Adsorbed layer on the centred rectangular lattice, with V₁, V₂ and W

The infinite centred rectangular lattice consists of the integer points (x, y) with x + y even, with metric R² = x² + 2y². Each site has an occupation n = 0 or 1, and H = Σ V nᵢnⱼ + Σ W nᵢnⱼnₖ, counting each pair once, with couplings labelled by symmetry class. The particles model adatoms on the long-bridge sites of a bcc(110) face, ignoring any lower symmetry of the substrate. W acts on every image of the straight row (0,0), (1,1), (2,2) (2 per site).

class | R² | example | pairs per site
1 | 3 | (0,0) to (1,1) | 2
2 | 4 | (0,0) to (2,0) | 1

Bound the least energy per site E₀ at each coverage θ from 0 to 1, for (V₁, V₂, W) = (10, 1, 1), (6, 6, 1), (8, 5, −1), (6, 6, −1), (12, 1, −2), (4, 4, −1), (2, −1, 1) and (6, −2, −1).

With spatial averages θ = ⟨n⟩, P = ⟨nᵢnⱼ⟩ and T = ⟨nᵢnⱼnₖ⟩, the energy per site is E = 2V₁P₁ + V₂P₂ + 2WT. An inequality that holds in every state of a small cluster can be averaged over all the cluster's symmetry images. That makes it a linear constraint on these moments in any configuration, periodic or not. Below, a, b, c, … are the values on a cluster's sites, in order, and brackets give the classes of their pairs. Coexisting domains of two structures attain the chord between their points (θ, E). Kanamori's method proves a chord to be E₀ by writing E minus the chord as a sum of nonnegative terms.

For (10, 1, 1), E = 20P₁ + P₂ + 2T. A search of periodic cells suggests these structures, with moments (θ, P₁, P₂, T):
I: the empty lattice; (0, 0, 0, 0); E = 0
II: particles only where x ≡ 0 mod 3 (3-site cell); (1/3, 0, 0, 0); E = 0
III: particles only where x ≡ 0 mod 2 (2-site cell); (1/2, 0, 1/2, 0); E = 1/2
IV: vacancies only where x ≡ 0 mod 3 (3-site cell); (2/3, 1/3, 1/3, 0); E = 7
V: the full lattice; (1, 1, 1, 1); E = 23

Chord I–II is exact, as E = 20P₁ + P₂ + 2T ≥ 0.
On the triangle a (0,0), b (2,0), c (1,1) [ac, bc in class 1; ab in 2], the integer N = a+b+c has ⟨N⟩ = 3θ and ⟨N²⟩ = 3θ + 4P₁ + 2P₂, so (N−1)(N−2) ≥ 0 gives L₁ = 1 − 3θ + 2P₁ + P₂ ≥ 0.
Chord II–III is exact, as E − (3θ − 1) = L₁ + 18P₁ + 2T ≥ 0.
On (0,0), (1,1) [in class 1], L₂ = ⟨(1−a)(1−b)⟩ = 1 − 2θ + P₁ ≥ 0.
Chord III–IV is exact, as E − (39θ − 19) = L₁ + 18L₂ + 2T ≥ 0.
On (0,0), (2,0) [in class 2], L₃ = ⟨(1−a)(1−b)⟩ = 1 − 2θ + P₂ ≥ 0.
On the straight row a (0,0), b (1,1), c (2,2) [ab, bc in class 1; abc in T], L₄ = ⟨b(1−a)(1−c)⟩ = θ − 2P₁ + T ≥ 0.
Chord IV–V is exact, as E − (48θ − 25) = 24L₂ + L₃ + 2L₄ ≥ 0.

So at chemical potential μ the ground state has θ = 1/3 for 0 < μ < 3, θ = 1/2 for 3 < μ < 39 and θ = 2/3 for 39 < μ < 48. A linear program at fixed θ also bounds E₀, starting from the range that the one-site moment leaves each term alone (Fréchet's inequalities). The table gives its bound at the θ of II, III and IV as larger clusters are admitted, and the worst gap there, relative to the 5 by which III beats a random arrangement with the same θ, which has E = 11/2.

θ | 1/3 | 1/2 | 2/3 | gap
each term alone (Fréchet) | 0 | 0 | 7 | 10%
plus L on ≤ 3 sites | 0 | 1/2 | 7 | 0

For (6, 6, 1), E = 12P₁ + 6P₂ + 2T. The candidates are:
I: θ = 0, E = 0
II: θ = 1/3, E = 0
IV: θ = 2/3, E = 6
V: θ = 1, E = 20

Chord I–II is exact, as E = 12P₁ + 6P₂ + 2T ≥ 0.
Chord II–IV is exact, as E − (18θ − 6) = 6L₁ + 2T ≥ 0.
Chord IV–V is exact, as E − (42θ − 22) = 16L₂ + 6L₃ + 2L₄ ≥ 0.
So θ = 1/3 for 0 < μ < 18 and θ = 2/3 for 18 < μ < 42.

For (8, 5, −1), E = 16P₁ + 5P₂ − 2T. The candidates are:
I: θ = 0, E = 0
II: θ = 1/3, E = 0
III: θ = 1/2, E = 5/2
IV: θ = 2/3, E = 7
VI: vacancies only at (0,0), with periods (2,2), (2,−2) (4-site cell); (3/4, 1/2, 1/2, 1/2); E = 19/2
V: θ = 1, E = 19

On the sites of L₄, ⟨ab(1−c) + bc(1−a)⟩ = 2P₁ − 2T, so L₅ = P₁ − T ≥ 0.
Chord I–II is exact, as E = 2L₅ + 14P₁ + 5P₂ ≥ 0.
Chord II–III is exact, as E − (15θ − 5) = 5L₁ + 2L₅ + 4P₁ ≥ 0.
On a (0,0), b (2,0), c (−1,1), d (1,1), e (0,2), add these lines, whose means follow the arrows:
  −(b + e) − 2(a + c + d) → −8θ
  ac + ad + bd + ce + de → 5P₁
  ab + cd → 2P₂
  −bde → −T
Over 2⁵ states the least sum is −3, so L₆ = 3 − 8θ + 5P₁ + 2P₂ − T ≥ 0.
Chord III–IV is exact, as E − (27θ − 11) = L₁ + 4L₂ + 2L₆ ≥ 0.
Chord IV–VI is exact, as E − (30θ − 13) = 6L₂ + L₃ + 2L₆ ≥ 0.
Chord VI–V is exact, as E − (38θ − 19) = 14L₂ + 5L₃ + 2L₅ ≥ 0.
So θ = 1/3 for 0 < μ < 15, θ = 1/2 for 15 < μ < 27, θ = 2/3 for 27 < μ < 30 and θ = 3/4 for 30 < μ < 38.

For (6, 6, −1), E = 12P₁ + 6P₂ − 2T. The candidates are:
I: θ = 0, E = 0
II: θ = 1/3, E = 0
VII: particles only where x − y ≡ 0 mod 4 (2-site cell); (1/2, 1/4, 0, 1/4); E = 5/2
IV: θ = 2/3, E = 6
VI: θ = 3/4, E = 8
V: θ = 1, E = 16

Chord I–II is exact, as E = 2L₅ + 10P₁ + 6P₂ ≥ 0.
Chord II–VII is exact, as E − (15θ − 5) = 5L₁ + 2L₅ + P₂ ≥ 0.
Chord VII–IV is exact, as E − (21θ − 8) = L₁ + L₃ + 2L₆ ≥ 0.
Chord IV–VI is exact, as E − (24θ − 10) = 2L₂ + 2L₃ + 2L₆ ≥ 0.
Chord VI–V is exact, as E − (32θ − 16) = 10L₂ + 6L₃ + 2L₅ ≥ 0.
So θ = 1/3 for 0 < μ < 15, θ = 1/2 for 15 < μ < 21, θ = 2/3 for 21 < μ < 24 and θ = 3/4 for 24 < μ < 32. At θ = 1/3 the linear program's bound, with Fréchet's inequalities always kept, drops from 0 to −2/3 without L₅. No other single L matters there.

For (12, 1, −2), E = 24P₁ + P₂ − 4T. The candidates are:
I: θ = 0, E = 0
II: θ = 1/3, E = 0
III: θ = 1/2, E = 1/2
VI: θ = 3/4, E = 21/2
V: θ = 1, E = 21

Chord I–II is exact, as E = 4L₅ + 20P₁ + P₂ ≥ 0.
Chord II–III is exact, as E − (3θ − 1) = L₁ + 4L₅ + 18P₁ ≥ 0.
Chord III–VI is exact, as E − (40θ − 39/2) = 18L₂ + (7/2)L₅ + (1/2)L₆ ≥ 0.
Chord VI–V is exact, as E − (42θ − 21) = 20L₂ + L₃ + 4L₅ ≥ 0.
So θ = 1/3 for 0 < μ < 3, θ = 1/2 for 3 < μ < 40 and θ = 3/4 for 40 < μ < 42.

For (4, 4, −1), E = 8P₁ + 4P₂ − 2T. The candidates are:
I: θ = 0, E = 0
II: θ = 1/3, E = 0
VII: θ = 1/2, E = 3/2
VI: θ = 3/4, E = 5
V: θ = 1, E = 10

Chord I–II is exact, as E = 2L₅ + 6P₁ + 4P₂ ≥ 0.
Chord II–VII is exact, as E − (9θ − 3) = 3L₁ + 2L₅ + P₂ ≥ 0.
Chord VII–VI is exact, as E − (14θ − 11/2) = L₃ + (1/2)L₅ + (3/2)L₆ ≥ 0.
Chord VI–V is exact, as E − (20θ − 10) = 6L₂ + 4L₃ + 2L₅ ≥ 0.
So θ = 1/3 for 0 < μ < 9, θ = 1/2 for 9 < μ < 14 and θ = 3/4 for 14 < μ < 20. At θ = 1/3 the linear program's bound drops from 0 to −2/3 without L₅. No other single L matters there.

For (2, −1, 1), E = 4P₁ − P₂ + 2T. The candidates are:
I: θ = 0, E = 0
III: θ = 1/2, E = −1/2
VIII: vacancies only where y ≡ 0 mod 3 (3-site cell); (2/3, 1/3, 2/3, 0); E = 2/3
V: θ = 1, E = 5

On the sites of L₃, L₇ = ⟨b(1−a)⟩ = θ − P₂ ≥ 0.
Chord I–III is exact, as E + θ = L₇ + 4P₁ + 2T ≥ 0.
Chord III–VIII is exact, as E − (7θ − 4) = 4L₂ + L₇ + 2T ≥ 0.
Chord VIII–V is exact, as E − (13θ − 8) = 8L₂ + 2L₄ + L₇ ≥ 0.
So θ = 1/2 for −1 < μ < 7 and θ = 2/3 for 7 < μ < 13.

For (6, −2, −1), E = 12P₁ − 2P₂ − 2T. The candidates are:
I: θ = 0, E = 0
III: θ = 1/2, E = −1
V: θ = 1, E = 8

Chord I–III is exact, as E + 2θ = 2L₅ + 2L₇ + 10P₁ ≥ 0.
Chord III–V is exact, as E − (18θ − 10) = 10L₂ + 2L₅ + 2L₇ ≥ 0.
So θ = 1/2 for −2 < μ < 18.

The searches whose results were kept took 0.4 s.